Nucleation of superconductivity at a surface in a stepped magnetic field

The linearized Ginzburg–Landau operator H = −∂²/∂x² + (−i∂/∂y − A(x))² acts in the continuum half-plane, with ∂ψ/∂x = 0 at x = 0. The field B = A′ is 0 for 0 < x < 0.5 and 1 for x > 0.5, and A(0) = 0. Enclose E, the bottom of the spectrum.

Bounds are rounded outwards (lower ones down, upper ones up), and the least values of G and the parabolas' minima are rounded down. Gaps come from the printed numbers.

Here A = 0 and x − 0.5 in turn. For ψ = e^(iky)f(x), the potential for f is (A − k)², with lowest level E(k).

From above, take f = 15 − 2x − x² on 0 < x < 3, and 0 elsewhere.
x | ∫f² | ∫f′² | ∫Af² | ∫A²f²
0 to 0.5 | 49913/480 | 19/6 | 0 | 0
0.5 to 3 | 18875/96 | 485/6 | 53125/384 | 400625/2688
The best k is ⟨A⟩ ≈ 0.4602, with energy 0.2794 + 0.4958 − 0.2118, so E ≤ 0.564.

At k = 0.4, for any continuous F, expanding ∫(f′ + Ff)² ≥ 0 bounds E(k) by the least of G = F′ − F² + (A − 0.4)².
x | F | G | least
0 to 0.25 | 0.28x | 0.44 − 0.0784x² | 0.435
0.25 to 0.5 | −0.01 + 0.32x | 0.4799 + 0.0064x − 0.1024x² | 0.457
0.5 to 0.75 | −0.11 + 0.52x | 1.3179 − 1.6856x + 0.7296x² | 0.464
0.75 to 1 | −0.2 + 0.64x | 1.41 − 1.544x + 0.5904x² | 0.456
1 to 1.25 | −0.24 + 0.68x | 1.4324 − 1.4736x + 0.5376x² | 0.430
1.25 to 1.5 | −0.29 + 0.72x | 1.4459 − 1.3824x + 0.4816x² | 0.453
1.5 to 1.75 | −0.29 + 0.72x | 1.4459 − 1.3824x + 0.4816x² | 0.455
1.75 to 2 | −0.22 + 0.68x | 1.4416 − 1.5008x + 0.5376x² | 0.461
above 2 | −0.66 + 0.9x | 1.2744 − 0.612x + 0.19x² | 0.810
The boundary term has the right sign, as F(0) = 0 ≥ 0, so E(0.4) ≥ 0.430, against an uncertified estimate of 0.498.

Outside −2.5 ≤ k ≤ 2.5, |A − k| ≥ 2.5 for 0 ≤ x ≤ 0.5. Any zero of A − k then has 2.5 magnetic lengths of uniform field on each side. Cut out with Neumann ends, that oscillator starts above 0.98|B|, and the potential is higher everywhere else, so E(k) ≥ 0.98. In between, E(k) − k² is a minimum of functions linear in k, so it's concave and lies above its chords. Fine step potentials bound E(k) at each node:
k | E(k) ≥ | parabola below E back to the last node (rounded) | its minimum
−2.5 | 7.673 | – | –
0.2 | 0.517 | k² − 0.3504k + 0.5471 | 0.516 at 0.18
0.37 | 0.497 | k² − 0.6876k + 0.6145 | 0.496 at 0.34
0.5 | 0.508 | k² − 0.7854k + 0.6507 | 0.496 at 0.39
1 | 0.701 | k² − 1.1140k + 0.8150 | 0.504 at 0.56
1.7 | 0.961 | k² − 2.3286k + 2.0296 | 0.674 at 1.16
2.5 | 0.999 | k² − 4.1525k + 5.1303 | 0.819 at 2.08
The weakest stretch, 0.2 to 0.37, gives E ≥ 0.496.

Finite elements at k = 0.371 give E ≤ 0.497415. Adding nodes where the bound is weakest, with each E(k) bounded to five places:
nodes | weakest k | lower | gap/max abs(B) | seconds
2 | 0.67 | −2.4 | 2.9 | 0.4
4 | 1.65 | 0.27 | 0.23 | 0.6
7 | 0.35 | 0.49676 | 6.6e-4 | 1
9 | 0.38 | 0.497349 | 6.6e-5 | 1
With 9 nodes, the parabolas stay above the unrounded upper bound outside [0.34, 0.4], so any minimizing k lies there.

At k = 0.371, ⟨x⟩ ≈ 0.78, ⟨(A − k)²⟩ ≈ 0.214 and E″ ≈ 1.3, and the regions hold 0.3775 and 0.6225 of the state (uncertified). The band dips at least 0.502 below the bulk Landau level 1.